Thermal correlation of the spin-½ XY antiferromagnet in a field on the diamond chain with cross bonds at T = 8

The infinite diamond chain with cross bonds has sites A, B and C in each cell (x). With a bare letter meaning cell 0, the bonds of type 1 are the translates of A–B, A–B(−1), A–C and A–C(−1); those of type 2 are the translates of B–C. Each site has Pauli matrices X, Y, Z, and H is the sum of XᵢXⱼ + YᵢYⱼ over bonds of type 1, (1/2) XᵢXⱼ + (1/2) YᵢYⱼ over bonds of type 2 and −2 Zᵢ over sites. Bound ⟨X₁X₂⟩, where spin 1 is on A and spin 2 is on B, in any equilibrium state at temperature T = 8 that has all of H's symmetries.

Bounds are rounded outwards (lower ones down, upper ones up), unless marked "about". Gaps come from the printed numbers.

In equilibrium no local operator a can lower the free energy, which gives the energy–entropy balance ⟨a†[H,a]⟩/T ≥ ⟨a†a⟩ ln(⟨a†a⟩/⟨aa†⟩). The right side is convex, and so at least its tangent (1 + t)⟨a†a⟩ − c⟨aa†⟩ whenever c ≥ eᵗ.

Number the nearby sites 3 = B(−1), 4 = C, 5 = C(−1), 6 = A(1). Then [H, X₁] = −2iZ₁Y₂ − 2iZ₁Y₃ − 2iZ₁Y₄ − 2iZ₁Y₅ − 4iY₁ and [H, Z₁] = −2iY₁X₂ + 2iX₁Y₂ − 2iY₁X₃ + 2iX₁Y₃ − 2iY₁X₄ + 2iX₁Y₄ − 2iY₁X₅ + 2iX₁Y₅, and so on. Symmetry, with complex conjugation, reduces the averages needed below to m₁ = ⟨X₁X₂⟩, m₂ = ⟨Z₁Z₂⟩, m₃ = ⟨X₂X₄⟩, m₄ = ⟨X₁X₆⟩, m₅ = ⟨X₂X₃⟩ and m₆ = ⟨X₂X₅⟩. Each inequality is scaled to whole numbers.

For a lower bound:
a = X₁X₂ + Y₁Y₂ − Z₁Z₂ has ⟨a†a⟩ = 3 + 4m₁ − 2m₂, ⟨aa†⟩ = 3 + 4m₁ − 2m₂ and ⟨a†[H,a]⟩ = −36m₁ − 12m₃ − 8m₄ − 8m₅ − 8m₆, and with t = 0, c = 1 gives −9m₁ − 3m₃ − 2m₄ − 2m₅ − 2m₆ ≥ 0.
a = X₂ − X₁Z₂ − iY₁ + iZ₁Y₂ has ⟨a†a⟩ = 4 − 4m₂, ⟨aa†⟩ = 4 + 4m₂ and ⟨a†[H,a]⟩ = −16m₁ − 4m₃, and with t = 1/8, c = 17/15 gives 1 − 60m₁ + 271m₂ − 15m₃ ≥ 0.
a = Z₂ − iX₁Y₂ + iY₁X₂ − Z₁ has ⟨a†a⟩ = 4 − 8m₁ − 4m₂, ⟨aa†⟩ = 4 + 8m₁ − 4m₂ and ⟨a†[H,a]⟩ = 16 − 60m₁ − 16m₂ + 4m₃ + 8m₄ + 8m₅ + 8m₆, and with t = 1, c = 11/4 gives 10 + 61m₁ − 10m₂ + m₃ + 2m₄ + 2m₅ + 2m₆ ≥ 0.
The positive operator (1 + X₂X₄)(1 + X₁X₄) gives 1 + 2m₁ + m₃ ≥ 0.
Added with weights 26, 1, 26, 66, these make 327 + 1424m₁ + 11m₂ − m₃ ≥ 0. As no m exceeds 1 in size, m₁ ≥ −339/1424, about −0.238.

For an upper bound:
a = Z₁ has ⟨a†a⟩ = 1, ⟨aa†⟩ = 1 and ⟨a†[H,a]⟩ = −16m₁, and with t = 0, c = 1 gives −m₁ ≥ 0.
So m₁ ≤ 0.

Imposing this for every a on k connected sites, at 12 equally spaced t up to ±1.1, with stationarity and positive density matrices on k + 1 sites, is a semidefinite program. Gaps are relative to the size of a 14-site cluster's uncertified −0.11.
k | shapes of k sites | unknown averages | m₁ ≥ | m₁ ≤ | gap | time
1 | 2 | 6 | −1.000 | 0.001 | 910% | 0.3 s
2 | 2 | 24 | −0.194 | −0.071 | 112% | 0.3 s
3 | 4 | 82 | −0.139 | −0.088 | 46% | 5 s

At k = 3, the range is [−0.621, 0.619] without the balance inequalities, [−0.260, −0.086] with only the negative t, [−0.140, −0.072] with only the positive t, and [−0.142, −0.086] with four t up to ±0.9. Leaving out stationarity gives [−0.141, −0.087]. At other temperatures, with the t spaced to suit, it is [−0.033, −0.029] at T = 32, [−0.067, −0.053] at T = 16, [−0.270, −0.118] at T = 4 and [−0.411, −0.120] at T = 2.